Free energy of the ternary alloy on the square lattice

The infinite square lattice has a site at each integer (x,y). Bonds join sites that differ by (1,0) or (0,1). Each site holds an atom a, b or c, at equal chemical potentials. aᵢ is 1 if site i holds a, [ab]ᵢⱼ is 1 if the two sites hold one a and one b, both are otherwise 0, and so on. The Boltzmann weight has a factor (1/10)^([ab]ᵢⱼ) · (4/3)^([ac]ᵢⱼ) · 2^([bc]ᵢⱼ) for each bond. Bound κ = lim Z^(1/N), where Z sums these weights on a rectangle of N sites with free boundaries. The free energy per site is −kT ln κ.

Bounds are rounded outwards (lower ones down, upper ones up), and the gaps between them come from the printed numbers.

Let λₙ and μₙ be the growth factors of Z per row on an open strip and on a cylinder, with rows of n sites. Building Z column by column instead uses a matrix S that is symmetric, because the weights are mirror symmetric. Rayleigh's principle for S, with half of a strip as trial vector, gives κ^(n−m) ≥ λₙ/λₘ for odd m < n, and tr Sⁿ gives κⁿ ≤ μₙ for even n (Calkin–Wilf).

Each growth factor is the top eigenvalue of a transfer matrix T. Rows equivalent under spatial symmetry form one class. Entry (i, j) sums the weights of all rows of class j that can follow one of class i.

Strip of 1, on a, b, c: 30T = [30 3 40; 3 30 60; 40 60 30] maps (11, 16, 19) to (1138, 1653, 1970), so 1653/16 ≤ 30λ₁ ≤ 1970/19. Numerically, λ₁ ≈ 3.4506.
Strip of 2, on aa, ab, ac, bb, bc, cc: 27000T = [27000 540 96000 270 14400 48000; 2700 2727 76800 2700 82800 72000; 36000 5760 100000 5400 149400 36000; 270 540 14400 27000 216000 108000; 3600 4140 99600 54000 270000 54000; 48000 14400 96000 108000 216000 27000] maps (2, 3, 4, 5, 6, 6) to (815370, 1263081, 1628680, 2138760, 2632020, 2521200), so 1628680/4 ≤ 27000λ₂ ≤ 2632020/6. Numerically, λ₂ ≈ 15.906.

Each eigenvalue lies between a Rayleigh quotient and the largest ratio (Tv)ᵢ/vᵢ of a positive vector (Collatz–Wielandt), and what follows uses those enclosures unrounded, or the exact values. The table takes the best m, and gives the least gap so far in ln κ over the estimated entropy, Δ ≈ 0.58 per site.
n | m | κ ≥ | κ ≤ | gap/Δ | time
2 | 1 | 4.6097 | 5.1289 | 18% | <0.01 s
3 | 1 | 4.6806 | – | 16% | <0.01 s
4 | 3 | 4.7676 | 4.8344 | 2.4% | <0.01 s
5 | 3 | 4.7693 | – | 2.3% | <0.01 s
6 | 5 | 4.7715 | 4.7932 | 0.78% | 0.01 s
7 | 5 | 4.7716 | – | 0.78% | 0.01 s
8 | 7 | 4.7719 | 4.7811 | 0.33% | 0.1 s
9 | 7 | 4.7719 | – | 0.33% | 0.1 s
10 | 9 | 4.7720 | 4.7764 | 0.16% | 1 s
11 | 9 | 4.7720 | – | 0.16% | 2 s
12 | 11 | 4.7720 | 4.7743 | 0.083% | 15 s

Parity matters here: μ₃^(1/3) = 4.601 is below κ. The trial vector may also weight the states a, b, c along each side of the strip: (3, 5, 5) lifts √(λ₃/λ₁) from 4.6806 to 4.7533, and (8, 10, 11) lifts √(λ₅/λ₃) from 4.76930 to 4.76986.

Altogether 1.56276 ≤ ln κ ≤ 1.56325. With all weights raised to the powers 1 ∓ 0.05, μ₁₂ gives κ ≤ 4.5508 and κ ≤ 5.0177. As ln κ is convex in that power, chords to κ ≥ 4.7720 bound its slope, the mean log weight per site: 0.949 ≤ ⟨ln w⟩ ≤ 1.005. So the entropy has 0.557 ≤ ln κ − ⟨ln w⟩ ≤ 0.615.